Deep tunnelling of CD₃ in iodo(methyl)germane

The CD₃ group of iodo(methyl)germane (SMILES [CH3][GeH2][I]) turns about its C–Ge bond. In cm⁻¹, on 2π-periodic functions,

H = −2.71 d²/dφ² + V, V = 469(1 − cos 3φ)/2 + (1 − cos 6φ)/2.

V was fitted to MP2/def2-TZVPP energies along a relaxed scan, and F = 2.71 comes from the reduced moment of inertia; the rounded numbers define H.

The ground state, of energy E₀, has period 2π/3. The lowest level whose state gains a phase exp(2πi/3) over that angle lies higher by δ. Bound δ without subtracting two energies. All claims are about this model, not about experiment.

Bounds on E₀, δ and the integrals M and R are rounded outwards (lower ones down, upper ones up), but the tabulated q± and ψ± to the nearest. Ratios, percentages and bounds on δ come from the printed numbers.

Put θ = 3φ, let ψ be the ground state, and write M = ∫ψ² dθ and R = ∫ψ⁻² dθ over one period. Write the other state as fψ, with f(θ + 2π) = exp(2πi/3)f(θ). Then δ = min 24.39∫ψ²|f′|²/∫ψ²|f|². Over any period f changes by √3|f|, so by Cauchy–Schwarz 3|f|² ≤ R∫ψ²|f′|², and δ ≥ 73.17/(MR). Since 4·1 < 469, V rises all the way from θ = 0 to π, and ψ falls. Now try f = 1 + (exp(2πi/3) − 1)t, with t(θ) = R⁻¹∫₀^θ ψ⁻². It has |f|² = 1 − 3t(1 − t), and ψ²t ≤ θ/R up to π, so ∫ψ²|f|² ≥ M − 3π²/R and δ ≤ 73.17/(MR − 3π²).

A rough E₀ is enough. With c = cos θ, exp(2.07c) has local energy 130.9913 − 184.0127c + 103.5087c² ≥ 49.2, which is Barta's lower bound. The state cos^8(θ/2) has ⟨c⟩ = 8/9 and energy 24.39·8²/60 + 469/18 + 17/(9·10) ≈ 26.02 + 26.06 + 0.19. So 49.2 ≤ E₀ ≤ 52.3.

Start at the barrier top with ψ = 1, ψ′ = 0, and follow ψ″ = qψ, q = (V − E₀)/24.39, into the well. By Sturm's comparison a larger q makes ψ larger. On 4 steps of 45°, use q₊ = (max V − 49.2)/24.39 or q₋ = (min V − 52.3)/24.39, with values of ψ± at each step's end:

θ | V | q₋ | q₊ | ψ₋ | ψ₊
180° to 135° | 469.0 to 400.8 | 14.29 | 17.21 | 9.76 | 13.0
135° to 90° | 400.8 to 235.5 | 7.511 | 14.42 | 99.4 | 268
90° to 45° | 235.5 to 69.2 | 0.6922 | 7.638 | 352 | 2790
45° to 0° | 69.2 to 0.0 | −2.144 | 0.8193 | held | 10100

The first entries are cosh(3.780π/4) and cosh(4.149π/4). ψ₋ is held constant from the step on which it would turn down, since the true ψ keeps rising. Integrating exactly, M ≤ 2∫ψ₊² ≤ 7.00×10⁷ and R ≤ 2∫ψ₋⁻² ≤ 0.530, which already proves δ ≥ 1.97×10⁻⁶ cm⁻¹. The table refines the steps, and its starred rows use 52.095 ≤ E₀ ≤ 52.096, from 11 plane waves and a Schur complement.

steps | M | R | δ | upper/lower | time
4 | [281000, 7.00×10⁷] | [0.482, 0.530] | [1.97×10⁻⁶, 0.000541] | 270 | 1 ms
20 | [3620000, 1.17×10⁷] | [0.4831, 0.4881] | [1.28×10⁻⁵, 4.19×10⁻⁵] | 3.3 | 2 ms
100 | [5570000, 7780000] | [0.4838, 0.4862] | [1.93×10⁻⁵, 2.72×10⁻⁵] | 1.41 | 7 ms
500 | [6060000, 7160000] | [0.4840, 0.4860] | [2.10×10⁻⁵, 2.50×10⁻⁵] | 1.19 | 40 ms
2500 | [6160000, 7040000] | [0.4840, 0.4860] | [2.13×10⁻⁵, 2.46×10⁻⁵] | 1.15 | 200 ms
2500* | [6213000, 6267000] | [0.485770, 0.485793] | [2.403×10⁻⁵, 2.425×10⁻⁵] | 1.0092 | 200 ms
20000* | [6236500, 6243300] | [0.4857800, 0.4857834] | [2.4125×10⁻⁵, 2.4153×10⁻⁵] | 1.0012 | 1.4 s

At 2500 steps the rough E₀ accounts for 93% of ln(upper/lower). In the end E₀ is known to 0.001 cm⁻¹ and δ to 2.8×10⁻⁸, or 0.12% of itself; subtraction would need both levels to 10 digits (uncertified, it gives 2.4139×10⁻⁵). Half a tunnelling period of the CD₃ group in iodo(methyl)germane is about 6.9×10⁻⁷ s. Mathieu's deep-well formula 146.34·√(2/π)·s^(3/4)·exp(−4√s), with s = 469/24.39 ≈ 19.2292 and the term 1(1 − cos 6φ)/2 ignored, gives 2.59×10⁻⁵, or 1.07 times the lower bound.

Gaps and ratios use the printed bounds unless stated. Intermediate decimals and uncertified values are each rounded from full precision. The final bounds are the row with 20000 steps, and the worked staircase is the first row.